One qubit and two modes with longitudinal and quadrature coupling

With Pauli matrices X, Y, Z and untruncated oscillators a and b, in units of a's quantum,
H = 0.25Z + a†a + 1.5b†b + 0.4Z(a + a†) + [0.4iYb† + h.c.].
Bound the ground energy E from below, by sums of squares and by constraints on the ground state's moments.

Bounds are rounded outwards (lower ones down, upper ones up). Gaps and percentages come from the printed numbers, unless stated otherwise.

H is real and commutes with Z(−1)^(b†b). A Ritz state with up to 6 quanta gives E ≤ −0.47673959, which is S ≈ 0.227 below the uncoupled level at −0.250. Dropping the squares A†A with A = 0.4Z + a and 1.5A†A with A = (4/15)iY + b leaves −4/15 + 0.25Z, so E ≥ −0.5167, a gap of 0.18 S.

Any other squares A†A may be dropped too, if what remains acts on the qubit alone. Letting A combine a, a†, b, b† and qubit operators of the same symmetry gives −0.4926, closing 60% of that gap. Further terms in A, the best pair first, with the runners-up in brackets:
Xb and Xb†: −0.4794, 93% closed (in their place, the pair with Xa would reach about −0.4794 and that with iYb −0.4802).
iYb and iYb†: −0.4778, 97% closed (in their place, the pair with Za would reach about −0.4782 and that with Zb −0.4786).
Za and Za†: −0.47708, 99% closed (in their place, the pair with Xa would reach about −0.47775 and that with iYa −0.47775).

Pruned and rounded, such a certificate is H = R + Σ Qᵢⱼvᵢ†vⱼ, with Q positive semidefinite and given by its lower triangle:
v = (1, Z, a, a†, Xb, Xb†),
Q = [0.118; 0.125, 0.339; −0.004, 0.381, 0.995; 0.004, 0.019, 0, 0.005; −0.039, −0.331, −0.001, −0.078, 1.48; 0.039, 0.069, 0.078, 0.001, 0, 0.02].
Expanding reproduces H's terms with oscillators, here up to adjoints:
Za: 0.381 + 0.019 = 0.4
iYb: −0.331 − 0.069 = −0.4
a†a: 0.995 + 0.005 = 1
b†b: 1.48 + 0.02 = 1.5
a: −0.004 + 0.004 = 0
Xb: −0.039 + 0.039 = 0
Xab: 0.078 − 0.078 = 0
Xb†a: −0.001 + 0.001 = 0
What remains is R = −0.482, so E ≥ −0.482. This short version closes 87% of the first gap.

Allowing every A that is linear in the oscillators is the same as minimizing ⟨H⟩ over moments of degree 2 with all ⟨A†A⟩ ≥ 0, and gives −0.47708. An eigenstate also has ⟨[H, O]⟩ = 0, which that optimum violates. For example, with shares from unrounded bounds:
[H, Za] = −0.4 − Za + 0.8(Xab − Xb†a) has the mean 0.0031. Imposed alone, it closes 2.2% of what is left.
[H, iYb] = 0.4 + 0.5Xb − 1.5iYb + 0.8(Xab + Xa†b) has the mean −7.0e-4. Imposed alone, it closes under 1% of what is left.
[H, Xb] = 0.4Z − 1.5Xb + 0.5iYb + 0.8i(Yab + Ya†b) − 0.8(Zb² − Zb†b) has the mean −2.1e-4. Imposed alone, it closes under 1% of what is left.
A ground state has ⟨O†[H, O]⟩ ≥ 0 as well, since O cannot lower its energy. The cases that limit the fourth moments are
O = a²: ⟨0.8Za†²a + 2a†²a²⟩ ≤ 0.
O = ab: ⟨0.4iYa†b†a + 0.4Za†b†b + 2.5a†b†ab⟩ ≤ 0.
O = b²: ⟨0.8iYb†²b + 3b†²b²⟩ ≤ 0.

In the table O runs over the products whose commutator fits the degree, and ⟨Oᵢ†[H, Oⱼ]⟩ is a positive matrix.
constraints | moments | lower bound | gap/S | time
degree 2: squares | 17 | −0.47708 | 0.0015 | 9 ms
and [H, O] | 17 | −0.47704 | 0.0013 | 9 ms
and O†[H, O] | 17 | −0.47704 | 0.0013 | 10 ms
degree 4: squares alone | 75 | −0.47708 | 0.0015 | 20 ms
and O†[H, O] for O = a², ab, b² | 75 | −0.4767436 | 1.8e-5 | 20 ms
and [H, O] | 75 | −0.4767417 | 9.3e-6 | 30 ms
and O†[H, O] | 75 | −0.47673961 | 8.8e-8 | 40 ms
Squares of degree 4 alone gain nothing, as their quartic terms cannot cancel. The solver's residuals are bounded with the ground state's ‖aᵏψ‖ ≤ 0.4ᵏ and ‖bᵏψ‖ ≤ (4/15)ᵏ, which follow from taking those powers for O. Maximizing ⟨H⟩ under the last row's constraints gives E ≤ −0.4767395 with no trial state.

With ⟨H⟩ held below the Ritz bound, the sixth row encloses these moments of the equal mixture of ground states:
moment | first row's optimum (uncertified) | proved
⟨Z⟩ | −0.941 | [−0.9423, −0.9422]
⟨Za⟩ | −0.370 | [−0.3689, −0.3688]
⟨iYb⟩ | 0.171 | [0.1703, 0.1704]
⟨a²⟩ | 0.148 | [0.1475, 0.1476]
⟨a†a⟩ | 0.144 | [0.1438, 0.1439]
⟨b†b⟩ | 0.031 | [0.0309, 0.0310]